Ground state of 18 particles with the Coulomb repulsion 1/r in an annulus

18 identical classical particles are confined to the flat annulus 0.5 ≤ ρ ≤ 1. Each of the 153 pairs adds v = 1/r, with r the straight-line distance. Enclose the lowest energy E₀ over all configurations.

Bounds, including the cost of any other n, are rounded outwards (lower ones down, upper ones up). Gaps come from the printed bounds, and shares of the gap are rounded so that they add up.

The tangent in r² at r = 1.46 gives v ≥ 1.0273 − 0.16067r² (rounded outwards). All points lie in a ball of squared radius 1, so Σ_pairs r² ≤ 324, and E₀ ≥ 105.1. A regular 18-gon at ρ = 1 has the distances 0.347, 0.684, 1, 1.286, 1.532, 1.732, 1.879, 1.97, 2. Unrounded, they give v = 2.8794, 1.4619, 1.0000, 0.77786, 0.65270, 0.57735, 0.53209, 0.50771, 0.50000, so E₀ ≤ 155.51.

The best of 600 numerical descents (3 mirror lines), with its particles grouped by ρ, and with distances and energies from the unrounded positions:
particles | ρ | azimuths φ (°) | nearest r | Σv within
3 | 0.5 | 107 227 347 | 0.524 | 3.464
15 | 1 | 0 24 47 71 95 120 144 167 191 215 240 264 287 311 335 | 0.4 to 0.42 | 101.498
Pairs between rows add 48.202. The total, verified and rounded up, gives E₀ ≤ 153.164.

Let K(x, x′) = Σ_m K_m(ρ, ρ′) cos m(φ − φ′). If each K_m is a positive semidefinite form in a few functions of ρ, then Σ_ij K, with i = j included, is a sum of squares. Subtracting it and sharing the one-body terms among the pairs gives E₀ ≥ 153 min [v − 2K(x, x′) + W(x) + W(x′)] with W = −K(x, x)/17. With functions adapted to the trial configuration above, a semidefinite program picks K at sampled positions, and the minimum is then bounded rigorously on small cells that cover all positions. Its dual, the relaxed optimum, is a pair distribution that no configuration need have. The table gives its (uncertified) particle count and mean ρ in zones cut midway between the rows above. Gaps are relative to 18a|v′(a)| = 43.8, with a = 0.411 the median nearest distance.
functions for m = 0, 1, … | relaxed optimum | lower bound | gap | seconds
3 1 1 1 1 | 0.02 at 0.62, 17.98 at 1 | 137.7 | 35% | 6.3
3 2 2 2 1 1 1 | 0.02 at 0.6, 17.98 at 1 | 146.43 | 15% | 6.6
4 3 3 3 3 2 2 1 1 1 1 | 2.18 at 0.5, 15.82 at 1 | 152.447 | 1.6% | 7.3
5 4 4 4 4 4 3 3 3 2 2 2 1 1 1 1 1 | 2.71 at 0.5, 15.29 at 1 | 153.104 | 0.14% | 8.7
7 6 6 6 5 5 5 5 5 4 4 4 3 3 3 2 2 2 1 1 1 1 1 | 2.72 at 0.5, 15.28 at 1 | 153.109 | 0.13% | 10

A harmonic costs nothing on a thin ring where its own sum vanishes. On the trial's largest row, the unrounded angles give Σ_ij cos m(φ − φ′) = 0, 0, 0.11, 0, 0, 0.01, 0, 0, 0.03, 0, 0, 1.68, 0, 0 for m = 1 to 14. Of the best kernel's gap of 0.055 (with shares from unrounded values), 61% is the trial's Σ_ij K, led by m = 0 (34%), m = 3 (13%) and m = 12 (12%). Passing from sampled positions to whole cells loses 15%, and the rest is pairs above the minimum.

The number n of particles with ρ < 0.75 is 3 in the trial and 2.72 in the best kernel's relaxed optimum. Once n is fixed, pairs with two, one or no particles there can have separate minima. For n = 3 a new kernel gives 3 × 0.980767 + 45 × 1.016109 + 105 × 0.994886 ≥ 153.130. One more kernel is made for n = 0 to 2 together and one for n = 4 to 18 together (25 s in all), and each n takes the best bound from any kernel, the earlier ones included:
n | E, at least
0 | 153.854
1 | 153.737
2 | 153.275
3 | 153.130
4 | 153.923
5 | 155.144
6 to 18 | 156.346
Every ground state thus has n = 3, and any other n costs at least 0.11 more. In all, 153.130 ≤ E₀ ≤ 153.164, a gap of 0.078% against the tangent's 110%.